A Delsarte–Yudin test of 18 mutually unbiased bases in dimension 17 as a ground state of exp(−r²) on ℂP¹⁶

N = 306 pure states of a system with 17 levels act as classical particles. Unit vectors x and y have the distance r = √(1 − |⟨x,y⟩|²). The energy E sums exp(−r²) over all 46665 pairs, and E₀ is its minimum. The candidate is all 18 mutually unbiased bases that are known to exist here.

Bounds are rounded outwards (lower ones down, upper ones up).

A vector is orthogonal to the 16 others of its basis, and has squared overlap 1/17 with the 289 in other bases.

With t = |⟨x,y⟩|², a pair has f(t) = exp(t − 1). The zonal polynomials of ℂP¹⁶ are P₁ = (17t − 1)/16, P₂ = (171t² − 36t + 1)/136, P₃ = (1330t³ − 570t² + 57t − 1)/816, … Decimals are calculated from unrounded values, and then rounded.
t | partners n | f | P₁ | P₂ | P₃
0 | 16 | 0.3678794412 | −1/16 | 1/136 | −1/816
1/17 | 289 | 0.3901685434 | 0 | −19/4913 | 200/250563
So E/N = ½ Σ n f = 59.32239005. The candidate's structure factors S_k = 1 + Σ n P_k are S₁ = 0, S₂ = 0, S₃ = 350/289, so it's a 2-design. Any configuration's S_k are sums of squares, and for h = Σ c_k P_k,
2E/N = 306c₀ − h(1) + Σ n (f − h) + Σ_(k≥1) c_k S_k.
A bound needs h ≤ f and c₁, c₂, … ≥ 0.

Equality needs h to touch f at each of the candidate's values of t, tangentially except at 0. That takes degree 2, which the design's strength covers. The divided differences of f at 0, 1/17, 1/17 are
order 0: 0.3678794412, 0.3901685434, 0.3901685434
order 1: 0.3789147383, 0.3901685434
order 2: 0.1913146872
Newton's products expand as
t = 1/17 + (16/17) P₁
t(t − 1/17) = 8/2601 + (784/5491) P₁ + (136/171) P₂
So h = 0.3907569777 + 0.3839413736 P₁ + 0.1521567103 P₂. The slack f − h = t(t − 1/17)² f⁽³⁾(ξ)/6 is nonnegative, like every derivative of f.

Hence E₀/N ≥ (306c₀ − h(1))/2 ≈ (306 × 0.3907569777 − 0.9268550616)/2. Both slack sums vanish exactly on the candidate, so it is a ground state, and 59.322390 ≤ E₀/N ≤ 59.322391. Newton's products have no negative coefficient on P₁, P₂, …, so the proof works for every f with nonnegative derivatives: the candidate is universally optimal in Cohn and Kumar's sense.

Lower degrees give 59.3173 (degree 1, contacts at 0.056).